Weighted clusters for the transverse-field Ising antiferromagnet on the J₁–J₂ square lattice, J = (1, 0.8), h = 2

Spins 1/2 with Pauli matrices X, Y, Z sit on the infinite J₁–J₂ square lattice. Its 2D cell has one site (A), and A(1,0) is A shifted by (1,0) cells. Each cell's four bonds form two symmetry classes:
class 1, J₁ = 1: A–A(1,0), A–A(0,1) (first neighbours, making a connected net)
class 2, J₂ = 0.8: A–A(1,1), A–A(1,−1) (second neighbours, making separate nets)
H = Σ J ZᵢZⱼ − h Σ Xᵢ counts each bond once, with h = 2. Bound the ground-state energy per site, e.

Bounds are rounded outwards (lower ones down, upper ones up). Unless stated otherwise, gaps and percentages come from the printed numbers.

Let z₁, z₂ be the means of ⟨ZZ⟩ over each class and x that of ⟨X⟩ over the sites. Then e = 2z₁ + 1.6 z₂ − 2x. A site's X term anticommutes with its half of its bonds, of norm 3.6. Their squares add, so e ≥ −√(2² + 3.6²) ≥ −4.1183.

Any state bounds e from above. These repeat a unit along the given cell vectors, perhaps with commuting or disjoint gates on top, so that interval arithmetic can evaluate them on the infinite lattice.
optimized unit | repeated by | e ≤
two unentangled spins | (1,0) (0,2) | −2.225 + 10⁻⁶
two spins with 8 commuting gates exp(−iθSᶻSᶻ), one a bond, in local axes | (1,0) (0,2) | −2.2731
one 16-site cluster | (4,0) (0,4) | −2.2578
one 16-site cluster joined by three 4-site gates | (4,0) (0,4) | −2.2725

For Anderson's cluster bound, spread one cell's total couplings, 2 for z₁, 1.6 for z₂ and −2 for x, over the matching terms in a cluster, to make an operator W. Averaged over its symmetry copies, ⟨W⟩ = e in the ground state, so e ≥ λ for its lowest eigenvalue λ. The weights can be tuned, and other terms added with weights that cancel over equivalent places, since neither changes that average. These are six of 50 clusters tried with tuned weights, each the best trade-off of bound and simplicity in its size range, except IV, picked as a weaker contrast:
I, a tetrahedron with one of its twelve neighbours: A, A(1,0), A(0,−1), A(1,−1), A(−1,−2)
II, A with six of its eight neighbours: A, A(−1,0), A(1,0), A(0,1), A(0,−1), A(−1,1), A(−1,−1)
III, A with its eight neighbours: A, A(1,0), A(−1,0), A(0,1), A(0,−1), A(1,1), A(1,−1), A(−1,1), A(−1,−1)
IV, A with four of its eight neighbours and four further sites: A, A(1,0), A(−1,0), A(0,1), A(0,−1), A(2,0), A(−2,0), A(0,2), A(0,−2)
V, A with its eight neighbours and two further sites: A, A(−1,0), A(1,0), A(0,1), A(0,−1), A(−1,1), A(−1,−1), A(1,1), A(1,−1), A(0,2), A(0,−2)
VI, A with its eight neighbours and four further sites: A, A(1,0), A(−1,0), A(0,1), A(0,−1), A(1,1), A(1,−1), A(−1,1), A(−1,−1), A(2,0), A(−2,0), A(0,2), A(0,−2)

The table has certified lower bounds on e, with the number of free weights in brackets. The gap is from a row's best bound to the best trial state's energy, relative to that energy's magnitude, 2.2731.
cluster | sites | bonds by class | equal weights | tuned weights | added pair terms | added three-site terms | gap | seconds
I | 5 | 4+3 | −2.6092 | −2.5228 (6) | −2.4825 (12) | −2.4802 (26) | 9.1% | 0.1
II | 7 | 8+6 | −2.5092 | −2.4516 (10) | −2.4126 (31) | −2.4071 (127) | 5.9% | 1
III | 9 | 12+8 | −2.4750 | −2.3872 (4) | −2.3764 (11) | −2.3743 (47) | 4.5% | 1
IV | 9 | 8+4 | −3.2734 | −2.5987 (3) | −2.5402 (8) | −2.5293 (22) | 11% | 1
V | 11 | 14+12 | −2.4987 | −2.3735 (10) | −2.3451 (40) | not run | 3.2% | 3
VI | 13 | 16+16 | −2.4389 | −2.3640 (7) | −2.3360 (27) | not run | 2.8% | 10
On VI, tuned weights close 45% of the gap from −2.4389 and added pair terms 17%. The 7 sites of II beat the 9 of IV by 0.1222.

Number the sites of V from 1 to 11. Each row's terms share its weight evenly.
for | terms | equal weight | mean in a ground state of that W | tuned weight
z₁ | 1–2, 1–3 | 2/7 | 0.478 | 0.56
z₁ | 1–4, 1–5 | 2/7 | −0.502 | 0.55
z₁ | 2–6, 2–7, 3–8, 3–9 | 4/7 | −0.513 | 0.42
z₁ | 4–6, 4–8, 5–7, 5–9 | 4/7 | 0.350 | 0.45
z₁ | 4–10, 5–11 | 2/7 | −0.515 | 0.02
z₂ | 1–6, 1–7, 1–8, 1–9 | 8/15 | −0.559 | 1.27
z₂ | 2–4, 2–5, 3–4, 3–5 | 8/15 | −0.517 | 0.21
z₂ | 6–10, 7–11, 8–10, 9–11 | 8/15 | −0.555 | 0.12
x | 1 | −2/11 | 0.593 | −1.15
x | 2, 3 | −4/11 | 0.681 | −0.07
x | 4, 5 | −4/11 | 0.727 | −0.07
x | 6, 7, 8, 9 | −8/11 | 0.721 | −0.69
x | 10, 11 | −4/11 | 0.651 | −0.02
Equal weights let z₁ be −0.515 on 4–10 but 0.478 on the equivalent 1–2. Tuning gives these two terms the weights 0.010 and 0.28, and both means become −0.093 in a mixture of the tuned W's lowest states. With these rounded weights, interval Cholesky factorization proves W ≥ −2.3743, so e ≥ −2.3743. The table's −2.3735 comes from a separate certificate, with the weights tuned to seven decimals.

That optimum still tells apart operators that the lattice makes equivalent. Added terms equalize the sets (a), (b) and (c) in turn, each the best of up to four tried, using twelve of the 30 further free weights.
set | added terms | mean just before its turn | weight
(a) | Y₁Y₁₀, Y₁Y₁₁ | −0.011 | 0.118
(a) | Y₂Y₃ | −0.214 | −0.109
(a) | Y₄Y₅ | −0.164 | −0.052
(a) | Y₆Y₇, Y₈Y₉ | −0.106 | 0.027
(a) | Y₆Y₈, Y₇Y₉ | −0.109 | 0.016
(b) | Z₁Z₁₀, Z₁Z₁₁ | 0.311 | −0.042
(b) | Z₂Z₃ | 0.214 | −0.143
(b) | Z₄Z₅ | 0.227 | −0.076
(b) | Z₆Z₇, Z₈Z₉ | 0.291 | 0.132
(b) | Z₆Z₈, Z₇Z₉ | 0.288 | 0.129
(c) | Y₁Y₃, Y₁Y₂ | 0.123 | −0.017
(c) | Y₁Y₄, Y₁Y₅ | 0.115 | −0.061
(c) | Y₂Y₆, Y₃Y₈, Y₂Y₇, Y₃Y₉ | 0.143 | 0.011
(c) | Y₄Y₈, Y₅Y₉, Y₄Y₆, Y₅Y₇ | 0.159 | 0.107
(c) | Y₄Y₁₀, Y₅Y₁₁ | 0.042 | −0.04
The 13 earlier weights are now 0.537, 0.532, 0.449, 0.475, 0.007, 1.367, 0.179, 0.054, −1.24, −0.26, −0.191, −0.28, −0.029. With this rounding, W ≥ −2.3511, so e ≥ −2.3511, a gain of 0.0232. With unrounded weights, the three steps bring 44.5%, 38.3% and 17.2% of the gain. The table's −2.3451 comes from a separate certificate, with all 40 free weights tuned to seven decimals.

The best lower bound is the table's entry for VI with added pair terms, whose certificate isn't printed. So −2.3360 ≤ e ≤ −2.2731, which is 0.0481 to 0.1110 below the unentangled state's −2.225. Diagonalizing 16 sites with periods (4,0) (0,4) gives an uncertified −2.3278.
uncertified mean | optimum of cluster VI | best trial state | difference × coefficient in e
z₁ | −0.0717 | −0.0346 | 0.0742
z₂ | −0.3500 | −0.4702 | −0.1923
x | 0.8163 | 0.7258 | 0.1810
The last column adds up to 0.0629, which is cluster VI's gap.

Retuning cluster V, without added terms, at other values of h gives these bounds, beside its uncertified means:
h | e ≥ | z₁ | z₂ | x
0.5 | −1.6395 | −0.0003 | −0.97 | 0.16
1 | −1.7639 | −0.01 | −0.88 | 0.35
1.5 | −2.0045 | −0.05 | −0.60 | 0.63
2.5 | −2.8023 | −0.10 | −0.24 | 0.89
3 | −3.2554 | −0.10 | −0.19 | 0.92
4 | −4.1955 | −0.09 | −0.13 | 0.95
Used as a trial state at another h, the original ground state has energy e + (−x)(h − 2), which can't be below that row's bound. Since e ≤ −2.2731, h = 4 gives x ≤ (−4.1955 + 2.2731)/(−2) ≤ 0.962 and h = 1.5 gives x ≥ (−2.0045 + 2.2731)/0.5 ≥ 0.537.